Which of P, Q, G, T1 and T2 are needed: 8 electrons in 7 orbitals of Co(CO)₃⁺ with its Co–C6 bond stretched to 2.05 Å

Co(CO)₃⁺, trigonal planar at the metal, with its Co–C6 bond stretched from 1.79 to 2.05 Å. It lies in the yz plane. Bond lengths in Å: C6–O7 1.15. We keep 8 electrons in 7 atom-centred combinations of ROHF/6-31G orbitals of the triplet, and freeze the other 60. They are 1 = py(C6), 2 = py(O7), 3 = px(C6), 4 = px(O7), 5 = d(Co), 6 = dyz(Co), 7 = d′(Co).

H = Σ h_pq E_pq + ½ Σ (pq|rs)(E_pq E_rs − δ_qr E_ps), where E_pq = a_p†a_q + b_p†b_q, and a and b annihilate up and down electrons. Our bounds are for this finite model, defined by these rounded integrals, with h_pq = h_qp, (pq|rs) = (qp|rs) = (rs|pq) and all others zero. All energies are in millihartree.
h11 = −2835, h22 = −3328, h33 = −2849, h44 = −3331, h55 = −3702, h66 = −3803, h77 = −3761, h12 = −148, h16 = −4, h26 = 8, h34 = −141, h57 = 27
(11|11) = 645, (11|22) = 379, (11|33) = 576, (11|44) = 371, (11|55) = 242, (11|66) = 256, (11|77) = 246, (22|22) = 848, (22|33) = 370, (22|44) = 762, (22|55) = 159, (22|66) = 165, (22|77) = 162, (33|33) = 642, (33|44) = 378, (33|55) = 247, (33|66) = 259, (33|77) = 253, (44|44) = 848, (44|55) = 159, (44|66) = 166, (44|77) = 163, (55|55) = 783, (55|66) = 786, (55|77) = 769, (66|66) = 864, (66|77) = 809, (77|77) = 912
(12|12) = 5, (13|13) = 34, (14|14) = 1, (16|16) = 1, (23|23) = 1, (24|24) = 43, (34|34) = 5, (35|35) = 1, (56|56) = 18, (57|57) = 34, (67|67) = 37
(11|12) = −2, (11|16) = 6, (11|26) = 1, (11|34) = −2, (11|57) = −4, (22|12) = −15, (22|16) = 5, (22|26) = −3, (22|34) = −12, (22|57) = −2, (33|12) = −2, (33|16) = 6, (33|34) = −2, (33|57) = −4, (44|12) = −13, (44|16) = 4, (44|26) = −3, (44|34) = −14, (44|57) = −2, (55|12) = −4, (55|16) = 13, (55|26) = −5, (55|34) = −6, (55|57) = −5, (66|12) = −4, (66|16) = 14, (66|26) = −5, (66|34) = −6, (66|57) = −6, (77|12) = −4, (77|16) = 14, (77|26) = −5, (77|34) = −7, (77|57) = −5
(12|34) = 3, (13|24) = 4, (13|36) = 1, (14|23) = 1, (14|24) = −1, (17|67) = 1, (23|24) = −1, (56|67) = 1

We want the energy E of the lowest triplet to within 0.5. In which order should the standard conditions be added, and which make others redundant? The variational 2-RDM (two-electron reduced density matrix) lower bound, or bootstrap, is a semidefinite program. Its unknowns are the one- and two-body moments (expectation values), and it minimizes ⟨H⟩ under conditions that the true state meets. The moments that it finds, the minimizer, need not be those of any state. They can be taken real, and averaged over spin rotations and the changes of orbitals' signs that leave H unchanged. For an open shell, averaging over rotations makes the program smaller but the bound weaker. They obey the sum rules ⟨N⟩ = 8, ⟨E_pq N⟩ = 8⟨E_pq⟩ and ⟨S²⟩ = 2. The usual conditions are ⟨O†O⟩ ≥ 0 for every O that removes two electrons (the P condition), adds two (Q) or moves one (G), and each splits into a singlet and a triplet block by the spin of O. We start with Q alone. We leave aside doublet T2, which is by far the largest block. At each step we try several further conditions, and keep the cheapest that meets the target, or else the cheapest that gains at least nine tenths as much as the best.

For orbital 1, say, α1 = a1†a1, β1 = b1†b1, α1′ = 1 − α1, n1 = E11, m1 = 2 − n1, q1 = n1 − 1, S1 is its spin, and z1 and s1 project on zero and single occupation. A configuration lists the number of electrons in each orbital. The upper bound comes from a trial state, here the lowest triplet eigenvector, at −17330.631. Its main configurations, with their weights rounded down, are 1102211 27.8%, 0211211 27.3%, 1111211 22.8%, 0202211 11.1%, 2002211 3.6%, 0220211 3.5%. Numbers are computed in floating point unless they are called proved. Proved bounds are rounded outwards. Unproved energies and gains can be off by 1 in their last digit, as we round them so that they add up. Working uses the printed numbers, an expectation value given without working uses the unrounded moments, and a 0 may be a small number rounded.

Step 1. Q alone gives −19577.272, which leaves a gap of 2246.641. We show a few of the moments, rounded, in units of 10⁻³. We mostly pick ones that differ a lot from the trial state's, or that a test below depends on.
moment | meaning | trial state | minimizer
q7 | excess electrons in d′(Co) | 0 | −1995
s7 | d′(Co) singly occupied | 1000 | 2995
q1q7 | excess electrons in py(C6) times excess electrons in d′(Co) | 0 | 4352
q2q7 | excess electrons in py(O7) times excess electrons in d′(Co) | 0 | 3631
q6q7 | excess electrons in dyz(Co) times excess electrons in d′(Co) | 0 | −1994
E21 | an electron from py(C6) to py(O7) | 850 | 1497
E21E43 | electrons from py(C6) to py(O7) and from px(C6) to px(O7) | 554 | 0
Against the trial state, the minimizer changes the terms of H that move no electrons by −2320.89. Among the others, it saves most on moving an electron from py(C6) to py(O7) (−261.76).

To find the numbered tests, we scan thousands of simple inequalities at the minimizer, and pick a few that it breaks, favouring short ones with a large estimated gain.

(1) This tests the spins and occupations of py(O7) and d′(Co) with the G operators u = a2†a7 and v = b2†b7.
⟨u†u⟩ = ⟨α2′α7⟩ = ⟨¼ − ¼ q2 + ¼ q7 − ¼ q2q7 − ⅓ S2·S7⟩ = 250 − ¼(−411) + ¼(−1995) − ¼(3631) − ⅓(−587) ≈ −858, which is already impossible
⟨v†v⟩ = ⟨β2′β7⟩ = ⟨¼ − ¼ q2 + ¼ q7 − ¼ q2q7 − ⅓ S2·S7⟩ = 250 − ¼(−411) + ¼(−1995) − ¼(3631) − ⅓(−587) ≈ −858, which is already impossible
⟨u†v⟩ = ⟨a2†b7†b2a7⟩ = ⟨−⅔ S2·S7⟩ = −⅔(−587) ≈ 391
For O = u − v, ⟨O†O⟩ = −858 + (−858) − 2(391) = −2498, which is impossible. The trial state gives 312.

(2) X = m5 − q6 − q7 − 1, or 3 less the electrons in d(Co), dyz(Co) and d′(Co), takes integer values, so X² ≥ X.
⟨X⟩ = ⟨m5 − q6 − q7 − 1⟩ = 5 − 1000 − (−1995) − 1000 = 0
⟨X²⟩ = ⟨3 − m5 + 2 q6 + 2 q7 + 2 z5 − s6 − s7 − 2 m5q6 − 2 m5q7 + 2 q6q7⟩ = 3000 − 5 + 2(1000) + 2(−1995) + 2(0) − 0 − 2995 − 2(5) − 2(5) + 2(−1994) = −5998
⟨½X(X − 1)⟩ = ½(−5998) − ½(0) = −2999, which is impossible. The trial state gives 989.

Erdahl's T1 condition is ⟨O†O + OO†⟩ ≥ 0 for any sum O of products of three annihilators. The three-body terms cancel. T2 is like T1, but for products of a creator followed by two annihilators. Doublet or quartet limits O to that spin.
A condition's cost is its number of Lagrange multipliers: one for an equation or inequality, and r(r + 1)/2 for each spin block with r rows, which makes 3724 for P, Q and G. Its least eigenvalue is that of its matrix at the current minimizer, in the moments' units, with a row for each distinct product of operators. Its gain is the rise in the bound when we add it and solve again.
condition | cost | least eigenvalue | gain
singlet P | 406 | −2000 | 526.654
triplet P | 231 | −500 | 519.543
singlet G | 1225 | −5999 | 2229.557
triplet G | 1225 | −2666 | 438.821
doublet T1 | 6328 | −2000 | 1705.017
quartet T1 | 630 | −500 | 1076.446
quartet T2 | 10878 | −2666 | 1375.875
We keep singlet G, and the gap falls to 17.084.

Step 2.
moment | meaning | trial state | minimizer
q6 | excess electrons in dyz(Co) | −12 | −59
s1 | py(C6) singly occupied | 526 | 617
S1·S6 | spin correlation of py(C6) and dyz(Co) | −8 | −172
E61 | an electron from py(C6) to dyz(Co) | −107 | −187
E61² | a pair from py(C6) to dyz(Co) | 3 | −167

(3) This tests the amplitude for moving a pair from py(C6) to dyz(Co) with the T1 operators u = a1b1a2 and v = a2a6b6, writing (u,v) for ⟨u†v + vu†⟩.
(u,u) = ⟨α1β1α2 + α1′β1′α2′⟩ = ⟨½ − ½ s1 + ½ q1q2⟩ = 500 − ½(617) + ½(−395) = −6, which is already impossible
(v,v) = ⟨α2α6β6 + α2′α6′β6′⟩ = ⟨½ − ½ s6 + ½ q2q6⟩ = 500 − ½(973) + ½(−30) = −1.5, which is already impossible
(u,v) = ⟨a6†b6†b1a1⟩ = ⟨½ E61²⟩ = ½(−167) = −83.5
For O = u + v, (O,O) = −6 + (−1.5) + 2(−83.5) = −174.5, which is impossible. The trial state gives 8.4.

(4) This tests the amplitude for moving an electron from py(C6) to py(O7) with the G operators u = b6†a1, v = b6†a2 and w = b1†a6.
⟨u†u⟩ = ⟨α1β6′⟩ = ⟨¼ + ¼ q1 − ¼ q6 − ¼ q1q6 + ⅓ S1·S6⟩ = 250 + ¼(−324) − ¼(−59) − ¼(8) + ⅓(−172) ≈ 124
⟨v†v⟩ = ⟨α2β6′⟩ = ⟨¼ + ¼ q2 − ¼ q6 − ¼ q2q6 + ⅓ S2·S6⟩ = 250 + ¼(385) − ¼(−59) − ¼(−30) + ⅓(12) = 372.5
⟨w†w⟩ = ⟨β1′α6⟩ = ⟨¼ − ¼ q1 + ¼ q6 − ¼ q1q6 + ⅓ S1·S6⟩ = 250 − ¼(−324) + ¼(−59) − ¼(8) + ⅓(−172) ≈ 257
⟨u†v⟩ = ⟨a2†a1 − a2†a1β6⟩ = ⟨⅙ E21 − ⅓ E21q6 − ⅙ E61E26⟩ = ⅙(819) − ⅓(−51) − ⅙(−495) = 236
⟨u†w⟩ = ⟨−a6†b6†b1a1⟩ = ⟨−½ E61²⟩ = −½(−167) = 83.5
⟨v†w⟩ = ⟨−a6†b6†b1a2⟩ = ⟨−½ E61E62⟩ = −½(146) = −73
For O = 3u − 2v − w, ⟨O†O⟩ = 9(124) + 4(372.5) + 257 − 12(236) − 6(83.5) + 4(−73) = −762, which is impossible. The trial state gives 632.

condition | cost | least eigenvalue | gain
singlet P | 406 | −156 | 7.669
triplet P | 231 | −26 | 1.077
triplet G | 1225 | −68 | 7.945
doublet T1 | 6328 | −158 | 12.740
quartet T1 | 630 | −43 | 2.273
quartet T2 | 10878 | −81 | 10.894
We keep doublet T1, and the gap falls to 4.344.

Step 3. The unit is now 10⁻⁴.
moment | meaning | trial state | minimizer
m5q6 | holes in d(Co) times excess electrons in dyz(Co) | 0 | 142
S1·S6 | spin correlation of py(C6) and dyz(Co) | −85 | −418
S2·S6 | spin correlation of py(O7) and dyz(Co) | 83 | 350
S3·S4 | spin correlation of px(C6) and px(O7) | −3886 | −4047
E61 | an electron from py(C6) to dyz(Co) | −1075 | −1189

(5) This tests the spins and occupations of py(C6), px(C6) and px(O7) with the T2 operators u = b4†a3a4 and v = b1†a1a3.
(u,u) = ⟨α3α4β4′ + α3′α4′β4⟩ = ⟨½ s4 + ⅔ S3·S4⟩ = ½(5344) + ⅔(−4047) = −26, which is already impossible
(v,v) = ⟨α1β1′α3 + α1′β1α3′⟩ = ⟨½ s1 + ⅔ S1·S3⟩ = ½(5497) + ⅔(243) = 2910.5
(u,v) = ⟨a1†b4†b1a4⟩ = ⟨−⅔ S1·S4⟩ = −⅔(−319) ≈ 213
For O = 12u − v, (O,O) = 144(−26) + 2910.5 − 24(213) = −5945.5, which is impossible. The trial state gives 1496.

(6) X = m5 − q6 − q7, or 4 less the electrons in d(Co), dyz(Co) and d′(Co), takes integer values, so X² ≥ X.
⟨X⟩ = ⟨m5 − q6 − q7⟩ = 233 − (−56) − 31 = 258
⟨X²⟩ = ⟨2 + m5 + 2 z5 − s6 − s7 − 2 m5q6 − 2 m5q7 + 2 q6q7⟩ = 20000 + 233 + 2(1) − 9762 − 9969 − 2(142) − 2(61) + 2(26) = 150
⟨½X(X − 1)⟩ = ½(150) − ½(258) = −54, which is impossible. The trial state gives 7.2.

condition | cost | least eigenvalue | gain
singlet P | 406 | −63 | 0.437
triplet P | 231 | −2.4 | 0.001
triplet G | 1225 | −82 | 1.410
quartet T1 | 630 | −54 | 1.014
quartet T2 | 10878 | −93 | 1.633
The last addition has cut the gain of singlet P from 7.669 to 0.437. We keep quartet T2, and the gap falls to 2.711.

In one more step we solve with 4 conditions, but the one that we would keep narrows the gap by only 2%. We stop without it.

The bound falls short of the target.

T2′ extends T2 by letting each of its two squares add its own single annihilators, on any of the same orbitals, to O.
We are left with singlet Q, triplet Q, singlet G, doublet T1 and quartet T2, which cost 19068 and leave 2.711. For comparison, P, Q and G leave 5.601, and all nine blocks leave 2.646. Adding all of T2′ to those, at a cost of 74781, would leave 0.799.

For the member of the multiplet with Sz = S, which S₊ annihilates, instead of the average over rotations, P, Q and G alone would cost 10675 and leave an energy gap of 2.949.

For the conditions that we kept, the Lagrange multipliers write H as a constant plus terms with nonnegative expectation values (a sum-of-squares certificate, too long to print). Rounding them and the trial state, checking in exact arithmetic and rounding the result outwards proves −17333.343 ≤ E ≤ −17330.630.
Evaluating the certificate in the trial state shows where the remaining gap is, rounded so as to add up: 0.253 in singlet Q, 0.106 in triplet Q, 2.186 in singlet G, 0.071 in doublet T1 and 0.095 in quartet T2.